Testing the correlations of five spins 1/2

Let Cᵢⱼ = 4⟨Sᵢ·Sⱼ⟩, with ħ = 1. Does any state have these values?
  (a) C₁₂ = −1.8, C₁₃ = −0.3, C₁₄ = −0.9, C₁₅ = 0, C₂₃ = 0, C₂₄ = 0, C₂₅ = −1.2, C₃₄ = 0, C₃₅ = −1.8, C₄₅ = 0
  (b) C₁₂ = −1, C₁₃ = −0.7, C₁₄ = −1.1, C₁₅ = −1.6, C₂₃ = −1.2, C₂₄ = −0.6, C₂₅ = −0.4, C₃₄ = −1.2, C₃₅ = −0.6, C₄₅ = −0.2
  (c) C₁₂ = 0.1, C₁₃ = 0, C₁₄ = −1.8, C₁₅ = −0.5, C₂₃ = −1.8, C₂₄ = −0.3, C₂₅ = −0.6, C₃₄ = −0.9, C₃₅ = −0.3, C₄₅ = 0

(a) Each lies in a pair's range, [−3, 1]. The total spin S of a group fixes Σ Sᵢ·Sⱼ over its pairs at [S(S+1) − Σ s(s+1)]/2, and two groups with largest spins a ≥ b have a scalar product of at least −b(a + 1). So sums of C have floors, which the tables test on each group of sites.

For three sites, the sum over all pairs is at least 4·(3/4 − 3·(3/4))/2, at S = 1/2. The sum from each site in turn to the rest, such as C₁₂ + C₁₃, is at least 4·(−1/2)·2.
sites | all pairs ≥ −3 | each site with the rest ≥ −4
1 2 3 | −2.1 | −2.1, −1.8, −0.3
1 2 4 | −2.7 | −2.7, −1.8, −0.9
1 2 5 | −3 | −1.8, −3, −1.2
1 3 4 | −1.2 | −1.2, −0.3, −0.9
1 3 5 | −2.1 | −0.3, −2.1, −1.8
1 4 5 | −0.9 | −0.9, −0.9, 0
2 3 4 | 0 | 0, 0, 0
2 3 5 | −3 | −1.2, −1.8, −3
2 4 5 | −1.2 | −1.2, 0, −1.2
3 4 5 | −1.8 | −1.8, 0, −1.8

For four sites, the sum over all pairs is at least 4·(0 − 4·(3/4))/2, at S = 0. The sum from each site in turn to the rest, such as C₁₂ + C₁₃ + C₁₄, is at least 4·(−1/2)·(5/2). The three ways of splitting them into two pairs give sums such as C₁₃ + C₁₄ + C₂₃ + C₂₄, of at least 4·(−1)·2.
sites | all pairs ≥ −6 | each site with the rest ≥ −5 | two against two ≥ −8
1 2 3 4 | −3 | −3, −1.8, −0.3, −0.9 | −1.2, −2.7, −2.1
1 2 3 5 | −5.1 | −2.1, −3, −2.1, −3 | −1.5, −3.6, −5.1
1 2 4 5 | −3.9 | −2.7, −3, −0.9, −1.2 | −2.1, −1.8, −3.9
1 3 4 5 | −3 | −1.2, −2.1, −0.9, −1.8 | −2.7, −0.3, −3
2 3 4 5 | −3 | −1.2, −1.8, 0, −3 | −3, −1.2, −1.8

For five sites, the sum over all pairs is at least 4·(3/4 − 5·(3/4))/2, at S = 1/2. The sum from each site in turn to the rest, such as C₁₂ + C₁₃ + C₁₄ + C₁₅, is at least 4·(−1/2)·3.
sites | all pairs ≥ −6 | each site with the rest ≥ −6
1 2 3 4 5 | −6 | −3, −3, −2.1, −0.9, −3

All pass, which alone proves nothing. They belong to the mixture of 60% (1,2)(3,5)↑₄, 30% (1,4)(2,5)↑₃ and 10% (1,3)(2,5)↑₄, where (i,j) is a singlet and an arrow a fully polarized spin.

(b) Each lies in a pair's range, [−3, 1].

sites | all pairs ≥ −3 | each site with the rest ≥ −4
1 2 3 | −2.9 | −1.7, −2.2, −1.9
1 2 4 | −2.7 | −2.1, −1.6, −1.7
1 2 5 | −3 | −2.6, −1.4, −2
1 3 4 | −3 | −1.8, −1.9, −2.3
1 3 5 | −2.9 | −2.3, −1.3, −2.2
1 4 5 | −2.9 | −2.7, −1.3, −1.8
2 3 4 | −3 | −1.8, −2.4, −1.8
2 3 5 | −2.2 | −1.6, −1.8, −1
2 4 5 | −1.2 | −1, −0.8, −0.6
3 4 5 | −2 | −1.8, −1.4, −0.8

sites | all pairs ≥ −6 | each site with the rest ≥ −5 | two against two ≥ −8
1 2 3 4 | −5.8 | −2.8, −2.8, −3.1, −2.9 | −3.6, −4.5, −3.5
1 2 3 5 | −5.5 | −3.3, −2.6, −2.5, −2.6 | −3.9, −4.4, −2.7
1 2 4 5 | −4.9 | −3.7, −2, −1.9, −2.2 | −3.7, −3.4, −2.7
1 3 4 5 | −5.4 | −3.4, −2.5, −2.5, −2.4 | −4.5, −3.7, −2.6
2 3 4 5 | −4.2 | −2.2, −3, −2, −1.2 | −2.8, −3, −2.6

sites | all pairs ≥ −6 | each site with the rest ≥ −6
1 2 3 4 5 | −8.6 | −4.4, −3.2, −3.7, −3.1, −2.8

So no state has them: C₁₂ + C₁₃ + C₁₄ + C₁₅ + C₂₃ + C₂₄ + C₂₅ + C₃₄ + C₃₅ + C₄₅ = −1 − 0.7 − 1.1 − 1.6 − 1.2 − 0.6 − 0.4 − 1.2 − 0.6 − 0.2 = −8.6 is 43% beyond its floor.

(c) Each lies in a pair's range, [−3, 1].

sites | all pairs ≥ −3 | each site with the rest ≥ −4
1 2 3 | −1.7 | 0.1, −1.7, −1.8
1 2 4 | −2 | −1.7, −0.2, −2.1
1 2 5 | −1 | −0.4, −0.5, −1.1
1 3 4 | −2.7 | −1.8, −0.9, −2.7
1 3 5 | −0.8 | −0.5, −0.3, −0.8
1 4 5 | −2.3 | −2.3, −1.8, −0.5
2 3 4 | −3 | −2.1, −2.7, −1.2
2 3 5 | −2.7 | −2.4, −2.1, −0.9
2 4 5 | −0.9 | −0.9, −0.3, −0.6
3 4 5 | −1.2 | −1.2, −0.9, −0.3

sites | all pairs ≥ −6 | each site with the rest ≥ −5 | two against two ≥ −8
1 2 3 4 | −4.7 | −1.7, −2, −2.7, −3 | −3.9, −4.4, −1.1
1 2 3 5 | −3.1 | −0.4, −2.3, −2.1, −1.4 | −2.9, −2.5, −0.8
1 2 4 5 | −3.1 | −2.2, −0.8, −2.1, −1.1 | −3.2, −0.7, −2.3
1 3 4 5 | −3.5 | −2.3, −1.2, −2.7, −0.8 | −3.5, −1.4, −2.1
2 3 4 5 | −3.9 | −2.7, −3, −1.2, −0.9 | −2.1, −3.3, −2.4

sites | all pairs ≥ −6 | each site with the rest ≥ −6
1 2 3 4 5 | −6.1 | −2.2, −2.6, −3, −3, −1.4

So no state has them: C₁₂ + C₁₃ + C₁₄ + C₁₅ + C₂₃ + C₂₄ + C₂₅ + C₃₄ + C₃₅ + C₄₅ = 0.1 − 1.8 − 0.5 − 1.8 − 0.3 − 0.6 − 0.9 − 0.3 = −6.1 is 1.7% beyond its floor.